A one-dimensional cluster A₂B₂ with contact forces

The real line holds two bosons A of mass 5 and two bosons B of mass 4. H = Σpᵢ²/2mᵢ + Σgᵢⱼδ(xᵢ − xⱼ) over six pairs (ħ = 1), where g(AA) = −3, g(AB) = −1 and g(BB) = −2. Is A₂B₂ stable, and where is the bottom E of its spectrum?

Decimal bounds, including those on the margin of stability, are rounded outwards (lower ones down, upper ones up). Percentages come from the printed bounds.

A pair of reduced mass μ has the cusp exp(−κ|x|), with κ = −μg: κ(AA) = 3 × 5/2 = 15/2, κ(AB) = 1 × 20/9 = 20/9 and κ(BB) = 2 × 2 = 4. So A₂ is bound at −½ × 15/2 × 3 = −45/4, AB is bound at −½ × 20/9 × 1 = −10/9 and B₂ is bound at −½ × 4 × 2 = −4.

Hall–Post: the internal kinetic energy is the sum of the pairs' relative ones with weights (mᵢ + mⱼ)/18, and each weight divides that pair's energy. That gives E ≥ −(45/4)/(5/9) − 4 × (10/9)/(1/2) − 4/(4/9) = −1373/36 ≥ −38.1389.

Barta: E is at least the least Hψ/ψ of any positive ψ. The product ψ of the six cusps cancels every δ, and decays in each gap at the rate a = Σκ of the pairs spanning it. With vᵢ = −∂ᵢ ln ψ/mᵢ, the four orderings up to reflection have
ordering | a | v | Hψ/ψ = −Σ½mv² | probability
AABB | 215/18, 80/9, 76/9 | −43/18, 11/18, 1/9, 19/9 | −9245/648 − 605/648 − 2/81 − 722/81 = −869/36 | 0.4654
ABAB | 215/18, 287/18, 76/9 | −43/18, −1, 3/2, 19/9 | −9245/648 − 2 − 45/8 − 722/81 = −1109/36 | 0.2594
ABBA | 215/18, 287/18, 215/18 | −43/18, −1, 1, 43/18 | −9245/648 − 2 − 2 − 9245/648 = −10541/324 | 0.0917
BAAB | 76/9, 287/18, 76/9 | −19/9, −3/2, 3/2, 19/9 | −722/81 − 45/8 − 45/8 − 722/81 = −9421/324 | 0.1835
The least value, in ABBA, proves E ≥ −10541/324 ≥ −32.5340. The probabilities go as 1/Πa, halved for ABBA and BAAB with no separate mirror image, and averaging with their unrounded values gives E ≤ −27.5444.

The v need not be a gradient. Squaring ∂ᵢ + mᵢvᵢ proves E ≥ −max Σ½mv² whenever the separation speeds of two neighbours, before and after their exchange, add up to at least −2g: 6 for AA, 2 for AB and 4 for BB. The optimum rounds to this, with v reversed and negated in mirror images.
ordering | v | Σ½mv²
AABB | −2.55, 0.45, 0.32, 2.32 | 27.7321
ABAB | −2.31, −0.84, 1.29, 2.11 | 27.8159
ABBA | −2.18, −1, 1, 2.18 | 27.762
BAAB | −2.03, −1.5, 1.5, 2.03 | 27.7336
In AABB, for instance, AA has 2 × 3 = 6, AB has −0.13 + 2.13 = 2 with ABAB and BB has 2 × 2 = 4. Hence E ≥ −27.8159.

For an upper bound, let the rate in a gap depend freely on the two groups that it separates: a = 12 for A–AB₂, 8.6 for B–A₂B, 9.9 for A₂–B₂ and 15.7 for AB–AB.
ordering | probability, rounded to sum to 1 | v | Σ½mv² | contacts Σga
AABB | 0.4354 | −2.4, 0.42, 0.325, 2.15 | 24.30 | −36 − 9.9 − 17.2 = −63.1
ABAB | 0.2746 | −2.4, −0.925, 1.42, 2.15 | 30.40 | −12 − 15.7 − 8.6 = −36.3
ABBA | 0.0984 | −2.4, −0.925, 0.925, 2.4 | 32.22 | −12 − 31.4 − 12 = −55.4
BAAB | 0.1916 | −2.15, −1.42, 1.42, 2.15 | 28.57 | −8.6 − 47.1 − 8.6 = −64.3
The unrounded entries give E ≤ −27.6424, and sums of 3, 8 and 24 such functions, with identical particles told apart and then symmetrized, give −27.6608, −27.6940 and −27.7019 (0.76 s).

Against E ≤ −27.7019, relative gaps are 38% for Hall–Post, 17% for Barta and 0.21% for the unrounded v, whose bound is −27.7596 (9 ms). Uncertified, the optimum's multipliers (and the trial state) give probability 0.402 (0.419) to AABB, 0.285 (0.277) to ABAB and 0.202 (0.199) to BAAB, the trial state's three likeliest orderings, while ⟨δ⟩ is 8.30 (8.27) for AA, 4.97 (4.97) for AB and 5.37 (5.34) for BB.

The same bound on the fragments gives thresholds of at least −15.5560 for B + A₂B, −61/4 for A₂ + B₂, at least −7.9085 for A + AB₂ and −20/9 for AB + AB. So A₂B₂ is stable, by at least 12.1459, or about 44% of |E|.